Anisotropic intensity-dependent Rabi model: which of two sectors lies lower

A doublet (σz = ±1, σ₊ = σ₋† = |↑⟩⟨↓|) couples to an untruncated oscillator a. In units of a's quantum,
H = a†a + 0.1σz + 0.1(a√(a†a)σ₊ + √(a†a)a†σ₋) + 0.4(√(a†a)a†σ₊ + a√(a†a)σ₋).
E₁ is the lowest energy among the states that H connects to |0,↓⟩ (no quanta), and E₂ the same for |0,↑⟩. Enclose E₂ − E₁.

Bounds are rounded outwards (lower ones down, upper ones up), and pivots are rounded down. Gaps come from the printed numbers.

First sector. a√(a†a)σ₊ annihilates |0,↓⟩, and √(a†a)a†σ₊ and √(a†a)a†σ₋ alternately generate |0,↓⟩, |1,↑⟩, |2,↓⟩, |3,↑⟩, |4,↓⟩, …. In this chain d(n) = ⟨n|H|n⟩ and β(n) = ⟨n−1|H|n⟩², counting sites from 0.
|2j,↓⟩: d(2j) = 2j − 0.1, β(2j) = 0.01(2j)².
|2j+1,↑⟩: d(2j+1) = (2j+1) + 0.1 = 2j + 1.1, β(2j+1) = 0.16(2j+1)².
Thus d = −0.1, 1.1, 1.9, 3.1, 3.9, 5.1, 5.9, 7.1, … and β = 0, 0.16, 0.04, 1.44, 0.16, 4, 0.36, 7.84, ….

Second sector. a√(a†a)σ₋ annihilates |0,↑⟩, and √(a†a)a†σ₋ and √(a†a)a†σ₊ alternately generate |0,↑⟩, |1,↓⟩, |2,↑⟩, |3,↓⟩, |4,↑⟩, ….
|2j,↑⟩: d(2j) = 2j + 0.1, β(2j) = 0.16(2j)².
|2j+1,↓⟩: d(2j+1) = (2j+1) − 0.1 = 2j + 0.9, β(2j+1) = 0.01(2j+1)².
Thus d = 0.1, 0.9, 2.1, 2.9, 4.1, 4.9, 6.1, 6.9, … and β = 0, 0.01, 0.64, 0.09, 2.56, 0.25, 5.76, 0.49, ….

In the first sector, ψ = (50, −15, 2, −1) has Σψ² = 2730 and Σdψ² = −250 + 247.5 + 7.6 + 3.1 = 8.2, and the links subtract 2(750√0.16 + 30√0.04 + 2√1.44) ≥ 616.8, so ⟨H⟩ ≤ (8.2 − 616.8)/2730 ≤ −0.222. For any weight q > 0, a link can lower the energy by at most qψ(n)² + (β/q)ψ(n−1)², by a completed square. So H ≥ diag R, with R(n) = d(n) − q(n) − β(n+1)/q(n+1) and q(0) = 0. In the second sector, q(2j) = 0.8(2j) and q(2j+1) = 0.625(2j+1) give
R(2j) = 2j + 0.1 − 0.8(2j) − 0.016(2j+1) = 0.368j + 0.084,
R(2j+1) = 2j + 0.9 − 0.625(2j+1) − 0.2(2j+2) = 0.35j − 0.125.
Beyond site 3, R(n) ≥ R(5) = 0.575 ≥ x = 0.078, so there the pivots of H − x, eliminated inwards by p(n) = d(n) − x − β(n+1)/p(n+1), are at least q(n). From q(4) = 3.2, rounding down:
p(3): 2.822 − 2.56/3.2 → 2.022
p(2): 2.022 − 0.09/2.022 → 1.977
p(1): 0.822 − 0.64/1.977 → 0.498
p(0): 0.022 − 0.01/0.498 → 0.001
All are positive, so E₂ ≥ 0.078 > −0.222 ≥ E₁.

Conversely, for E₂, ψ = (10, −2, 1) has Σψ² = 105 and Σdψ² = 10 + 3.6 + 2.1 = 15.7, and the links subtract 2(20√0.01 + 2√0.64) ≥ 7.2, so ⟨H⟩ ≤ (15.7 − 7.2)/105 ≤ 0.081. For E₁, q(2j) = 0.625(2j) and q(2j+1) = 0.625(2j+1) give
R(2j) = 2j − 0.1 − 0.625(2j) − 0.256(2j+1) = 0.238j − 0.356,
R(2j+1) = 2j + 1.1 − 0.625(2j+1) − 0.016(2j+2) = 0.718j + 0.443.
Beyond site 3, R(n) ≥ R(4) = 0.12 ≥ x = −0.225, and from q(4) = 2.5:
p(3): 3.325 − 0.16/2.5 → 3.261
p(2): 2.125 − 1.44/3.261 → 1.683
p(1): 1.325 − 0.04/1.683 → 1.301
p(0): 0.125 − 0.16/1.301 → 0.002
Hence 0.3 ≤ E₂ − E₁ ≤ 0.081 + 0.225 = 0.306.

With more digits, and the two gaps' sum relative to the splitting of about 0.303:
last site kept | E₁ | E₂ | both gaps/splitting | decided | time
1 | [−0.2239, −0.2211] | [0.076, 0.088] | 0.049 | yes | 5 ms
2 | [−0.22364, −0.22271] | [0.07982, 0.08013] | 0.0041 | yes | 6 ms
3 | [−0.223139, −0.223128] | [0.079846, 0.079927] | 3.0e-4 | yes | 7 ms
4 | [−0.2231375, −0.2231345] | [0.0798664, 0.0798681] | 1.6e-5 | yes | 6 ms
So 0.3030009 ≤ E₂ − E₁ ≤ 0.3030056 from the last row, against 0.2 without the coupling. The last row's upper states have ⟨a†a⟩ ≈ 0.0894 and ⟨σz⟩ ≈ −0.827, against ⟨a†a⟩ ≈ 0.0518 and ⟨σz⟩ ≈ 0.922 (uncertified).

With the couplings scaled by λ:
λ | E₂ − E₁
0.25 | [0.207, 0.208]
0.5 | [0.229, 0.230]
0.75 | [0.262, 0.263]
1 | [0.303, 0.304]
1.25 | [0.339, 0.340]
1.5 | [0.340, 0.341]